Slowest relaxation of collisions that conserve two charges

N particles react by
A + C ⇌ 2B, k = 1 forward, 2 back
A + D ⇌ B + C, k = 6 forward, 9 back
A + F ⇌ B + E, k = 4 forward, 2 back
B + D ⇌ 2C, k = 4 forward, 3 back
B + F ⇌ C + E, k = 8 forward, 2 back
C + F ⇌ D + E, k = 6 forward, 2 back
at rates k·nn′/N, or k·n(n − 1)/N for like reactants. Bound the master equation's least nonzero decay rate Δ, over all compositions, as N → ∞.

All bounds are rounded outwards (lower ones down, upper ones up). The percentage width comes from the printed bounds.

Write dp/dt = −Hp/N. Detailed balance holds at A:B:C:D:E:F = 1:1:2:3:2:1, so H is similar to a sum of positive terms hᵢⱼ, one for each pair of particles. It conserves n(B) + 2n(C) + 3n(D) − n(E) and n(B) + 2n(C) + 3n(D) + n(F). Two particles: H = [[1,−4], [−1,4]] on AC,BB; H = [[6,−9], [−6,9]] on AD,BC; H = [[4,−2], [−4,2]] on AF,BE; H = [[4,−6], [−4,6]] on BD,CC; H = [[8,−2], [−8,2]] on BF,CE; H = [[6,−2], [−6,2]] on CF,DE; and H = 0 on any other pair. So a pair term has norm 15.

Upper bounds. The fractions obey a′ = −ac − 6ad − 4af + 2b² + 9bc + 2be, b′ = 2ac + 6ad + 4af − 4b² − 9bc − 4bd − 2be − 8bf + 3c² + 2ce, c′ = −ac + 6ad + 2b² − 9bc + 8bd + 8bf − 6c² − 2ce − 6cf + 2de, d′ = −6ad + 9bc − 4bd + 3c² + 6cf − 2de, e′ = 4af − 2be + 8bf − 2ce + 6cf − 2de, f′ = −4af + 2be − 8bf + 2ce − 6cf + 2de. Near an equilibrium, linear observables are eigenfunctions up to an error of order 1/√N, so each nonzero eigenvalue x of the linearized dynamics is at least Δ. Among the species present, its matrix is minus the Jacobian. For absent species it is instead minus the rate matrix of one such particle in that background, which counts as lost when a reaction leaves two of them. A search for equilibria with low x gave these examples. By composition A:B:C:D:E:F,
1:0:0:0:0:0 has [[0,0,0,0,0,0], [0,0,0,0,0,0], [0,0,1,0,0,0], [0,0,0,6,0,0], [0,0,0,0,0,0], [0,0,0,0,0,4]], x³(x − 1)(x − 4)(x − 6) = 0, so Δ ≤ 1.
0:0:0:1:0:0 has [[6,0,0,0,0,0], [0,4,0,0,0,0], [0,0,0,0,0,0], [0,0,0,0,0,0], [0,0,0,0,2,0], [0,0,0,0,0,0]], x³(x − 2)(x − 4)(x − 6) = 0, so Δ ≤ 2.
0:0:0:0:1:0 has [[0,0,0,0,0,0], [0,2,0,0,0,0], [0,0,2,0,0,0], [0,0,0,2,0,0], [0,0,0,0,0,0], [0,0,0,0,0,0]], x³(x − 2)³ = 0, so Δ ≤ 2.
3:0:0:0:1:0 has [[0,0,0,0,0,0], [0,2,0,0,0,−12], [0,0,5,0,0,0], [0,0,0,20,0,0], [0,0,0,0,0,0], [0,−2,0,0,0,12]]/4, x³(4x − 5)(2x − 7)(x − 5) = 0, so Δ ≤ 5/4.
0:0:0:0:4:1 has [[4,−8,0,0,0,0], [−4,16,−8,0,0,0], [0,−8,14,−8,0,0], [0,0,−6,8,0,0], [0,0,0,0,0,0], [0,0,0,0,0,0]]/5, x³(125x³ − 1050x² + 2360x − 1216) = 0, so Δ ≤ 0.7341.
64:16:8:3:768:96 has [[410,−1672,−80,384,−32,256], [−418,2516,−1568,−320,16,−128], [−10,−784,2416,−2048,10,−80], [18,−60,−768,1984,6,−48], [−384,768,960,1536,54,−432], [384,−768,−960,−1536,−54,432]]/955, so Δ ≤ 1.226.

Lower bounds. H² sums products of pair terms that coincide (≥ 0), share one particle (T) or are disjoint (R ≥ 0). If T + tR ≥ κH for n particles and some fixed t, averaging over the n-subsets of N particles gives T + tR(n − 3)/(N − 3) ≥ κH(N − 2)/(n − 2). For large N the left side is at most H², so Δ ≥ κ/(n − 2). For n = 3, κ is the least generalized eigenvalue away from the zero mode. On the worst classes of connected states on which H acts, leaving out repeated spectra:
AAC,ABB: H = [[2,−4], [−2,4]], T = [[2,−4], [−2,4]], κ = 1
ABD,ACC,BBC: H = [[10,−6,−18], [−4,8,−4], [−6,−2,22]], T = [[102,−12,−282], [−8,26,−28], [−94,−14,310]], 14κ² − 245κ + 639 = 0, κ = 3.189
ABF,ACE,BBE: H = [[12,−2,−4], [−8,3,−4], [−4,−1,8]], T = [[72,−6,−48], [−24,4,8], [−48,2,40]], 5κ² − 42κ + 36 = 0, κ = (21 − 3√29)/5
ACD,BBD,BCC: H = [[7,−4,−18], [−1,12,−6], [−6,−8,24]], T = [[66,88,−264], [22,96,−138], [−88,−184,402]], 2κ² − 41κ + 110 = 0, κ = (41 − 3√89)/4
ACF,ADE,BBF,BCE: H = [[11,−2,−4,−2], [−6,8,0,−9], [−1,0,20,−2], [−4,−6,−16,13]], T = [[68,−10,−72,−10], [−30,24,168,−42], [−18,14,256,−44], [−20,−28,−352,96]], 93κ³ − 2040κ² + 11158κ − 13152 = 0, κ = 1.627
ADD,BCD,CCC: H = [[12,−9,0], [−12,13,−18], [0,−4,18]], T = [[72,−90,162], [−120,174,−378], [48,−84,216]], κ² − 18κ + 36 = 0, κ = 9 − 3√5
ADF,BCF,BDE,CCE: H = [[10,−9,−2,0], [−6,23,−2,−4], [−4,−6,8,−6], [0,−8,−4,10]], T = [[48,−150,−6,48], [−100,364,−18,−80], [−12,−54,40,−24], [64,−160,−16,56]], 30κ³ − 616κ² + 2051κ + 1212 = 0, κ = −0.5107
AEF,BEE: H = [[4,−4], [−4,4]], T = [[8,−8], [−8,8]], κ = 2
AFF,BEF,CEE: H = [[8,−2,0], [−8,10,−4], [0,−8,4]], T = [[32,−24,8], [−96,56,−16], [64,−32,8]], κ² − 6κ − 8 = 0, κ = 3 − √17
BDF,CCF,CDE: H = [[12,−6,−2], [−4,18,−2], [−8,−12,4]], T = [[64,−96,0], [−64,216,−20], [0,−120,20]], 2κ² − 31κ + 80 = 0, κ = (31 − √321)/4
BFF,CEF,DEE: H = [[16,−2,0], [−16,8,−4], [0,−6,4]], T = [[128,−28,8], [−224,52,−16], [96,−24,8]], κ² − 10κ + 4 = 0, κ = 5 − √21
That proves nothing.
For n = 4, t = 1, κ is the least generalized eigenvalue away from the zero mode. On the worst classes of connected states on which H acts, leaving out repeated spectra:
ADFF,BCFF,BDEF,CCEF,CDEE: H = [[14,−9,−2,0,0], [−6,37,−2,−4,0], [−8,−12,16,−6,−4], [0,−16,−4,22,−4], [0,0,−8,−12,8]], T + R = [[128,−300,−30,48,8], [−200,1120,−62,−184,24], [−120,−372,204,−72,−32], [128,−736,−48,424,−72], [64,288,−64,−216,72]], 68κ⁴ − 4025κ³ + 72587κ² − 440898κ + 423856 = 0, κ = 1.174
AEFF,BEEF,CEEE: H = [[8,−4,0], [−8,12,−6], [0,−8,6]], T + R = [[48,−56,24], [−112,120,−48], [64,−64,24]], κ² − 10κ − 8 = 0, κ = 5 − √33
AFFF,BEFF,CEEF,DEEE: H = [[12,−2,0,0], [−12,18,−4,0], [0,−16,10,−6], [0,0,−6,6]], T + R = [[96,−48,8,0], [−288,240,−72,24], [192,−288,112,−48], [0,96,−48,24]], κ(κ − 6)(κ − 16) = 0, κ = 0
That proves nothing.

Lower bounds on Δ as n grows. Knabe's version uses only the n-particle gap ε and the pair term's norm, and the other columns are κ/(n − 2):
n | largest matrix | gap ε of H ≥ | Knabe (ε − 15)/(n − 2) | t = 0 | t = 1 | t = 100 | seconds
3 | 4 | 6 | none | fails (≈ −1.1) | fails (≈ −1.1) | fails (≈ −1.1) | 0.04
4 | 6 | 7 | none | fails (≈ −0.37) | fails (≈ −0.37) | fails (≈ −0.37) | 0.08
5 | 9 | 8 | none | fails (≈ −0.051) | fails (≈ −0.051) | fails (≈ −0.051) | 0.1
7 | 18 | 8.52 | none | 0.0747 | 0.0747 | 0.0747 | 0.6
10 | 40 | 10.47 | none | 0.289 | 0.289 | 0.289 | 2

So 0.289 ≤ Δ ≤ 0.7341, a width of 61% of the upper bound. A worst state (uncertified) at n = 10, t = 100 has mean composition 4:<1:2:4:76:14%, against 0:0:0:0:80:20% for the best equilibrium above.